Temple and Schur bounds for Mn₅ as a triangular bipyramid

All 5 sites are Mn³⁺ (s = 2). H = Σ J Sᵢ·Sⱼ over 9 bonds (model values, cm⁻¹):
J = −8 on 1–2, 1–3, 2–3
J = 7 on 2–5
J = 6 on 1–4, 2–4, 3–4
J = 4 on 1–5, 3–5
Bound E(S), the lowest energy of total spin S, and find the ground state's spin.

Bounds are rounded outwards (lower ones down, upper ones up), and the squared elements w and the terms of Schur's sum are rounded up. Errors and differences come from the printed numbers.

With S(…) summing spins, H is H₀ = −8 S₁·S₃ − 8 S(1,3)·S₂ + 6 S(1,2,3)·S(4,5) plus V = −2 S₁·S₅ + S₂·S₅ − 2 S₃·S₅. If S(1,3), S(1,2,3) and S(4,5) have spins a, b and c, H₀ has Kambe's levels ε = −7 b(b+1) − 3 c(c+1) + 3 S(S+1) + 72. Piece by piece,
  −2 S₁·S₅ ≥ −2×2×2 = −8
  S₂·S₅ ≥ −2×(2 + 1) = −6
  −2 S₃·S₅ ≥ −2×2×2 = −8
So V ≥ −8 − 6 − 8 = −22.

By Weyl, a sector's nth level is at least its nth ε − 22; ρ is this bound for n = 2. Its first Kambe state has ⟨H⟩ = η ≥ E, where each bond of V adds J × projection factors × the dot product of the groups it joins. V's squared elements w to other states follow from 6j symbols, and only nonzero ones are listed. Temple gives E ≥ η − Σw/(ρ − η) if η < ρ. The Schur complement gives E ≥ L if L < ρ and Σ w/(ε − 22 − L) ≤ η − L.

S = 2, 65 multiplets: (a, b, c) = (4, 6, 4) at ε = −264, (3, 5, 4) at −180, (4, 5, 4) at −180, (3, 5, 3) at −156, …
  η = −264 − 2×(1/3)×(1/2)×(−28) + 1×(1/3)×(1/2)×(−28) − 2×(1/3)×(1/2)×(−28) = −250, and ρ = −202.
  To (4, 5, 4) at −180: w = (−2 − 2×1 − 2)²×13/99 < 4.7273
  To (4, 5, 3) at −156: w = (−2 − 2×1 − 2)²×13/33 < 14.182
  Temple: E ≥ −250 − 18.9093/48 ≥ −250.394.
  Schur: L = −250.295 works, as 4.7273/48.295 + 14.182/72.295 ≤ 0.09789 + 0.19617 = 0.29406 ≤ 0.295.

S = 3, 70 multiplets: (a, b, c) = (4, 6, 4) at ε = −246, (4, 6, 3) at −222, (3, 5, 4) at −162, (4, 5, 4) at −162, …
  η = −246 − 2×(1/3)×(1/2)×(−25) + 1×(1/3)×(1/2)×(−25) − 2×(1/3)×(1/2)×(−25) = −233.5, and ρ = −244.
  To (4, 6, 3) at −222: w = (−2 + 1 − 2)²×7/12 = 5.25
  To (4, 5, 4) at −162: w = (−2 − 2×1 − 2)²×245/792 < 11.14
  To (4, 5, 3) at −138: w = (−2 − 2×1 − 2)²×91/264 < 12.41
  Temple fails, as η ≥ ρ.
  Schur: L = −244.493 works, as 5.25/0.493 + 11.14/60.493 + 12.41/84.493 ≤ 10.6491 + 0.1842 + 0.1469 = 10.9802 ≤ 10.993.

S = 4, 64 multiplets: (a, b, c) = (4, 6, 4) at ε = −222, (4, 6, 3) at −198, (4, 6, 2) at −180, (3, 5, 4) at −138, …
  η = −222 − 2×(1/3)×(1/2)×(−21) + 1×(1/3)×(1/2)×(−21) − 2×(1/3)×(1/2)×(−21) = −211.5, and ρ = −220.
  To (4, 6, 3) at −198: w = (−2 + 1 − 2)²×5/4 = 11.25
  To (4, 5, 4) at −138: w = (−2 − 2×1 − 2)²×45/88 < 18.41
  To (4, 5, 3) at −114: w = (−2 − 2×1 − 2)²×25/88 < 10.23
  Temple fails, as η ≥ ρ.
  Schur: L = −221.211 works, as 11.25/1.211 + 18.41/61.211 + 10.23/85.211 ≤ 9.2899 + 0.3008 + 0.1201 = 9.7108 ≤ 9.711.

Diagonalization certifies −250.196414 ≤ E(2) ≤ −250.196413. Errors from that upper end, relative to η − E ≈ −250 + 250.196413 = 0.196413, with Schur and Ritz keeping the lowest Kambe states exactly:
  Weyl: ≥ −286 (18229%)
  Temple: ≥ −250.394 (101%)
  1 state: ≥ −250.295 (50%), ≤ −250 (100%)
  3 states: ≥ −250.259 (32%), ≤ −250.056 (71%)
  5 states: ≥ −250.19654 (0.065%), ≤ −250.19573 (0.35%)
  11 states: ≥ −250.196472 (0.030%), ≤ −250.19609 (0.16%)
Second-order perturbation theory, −250 − 4.7273/84 − 14.182/108 ≈ −250.1876, is too high by 4.5% of η − E.

For other spins Weyl gives E(1) ≥ −214 from (3, 5, 4), E(5) ≥ −214 from (4, 6, 4), E(6) ≥ −178 from (4, 6, 4), and no less for the rest. So S = 2 is lowest, by between −244.493 + 250.196413 = 5.703413 and −233.5 + 250.196414 = 16.696414 cm⁻¹.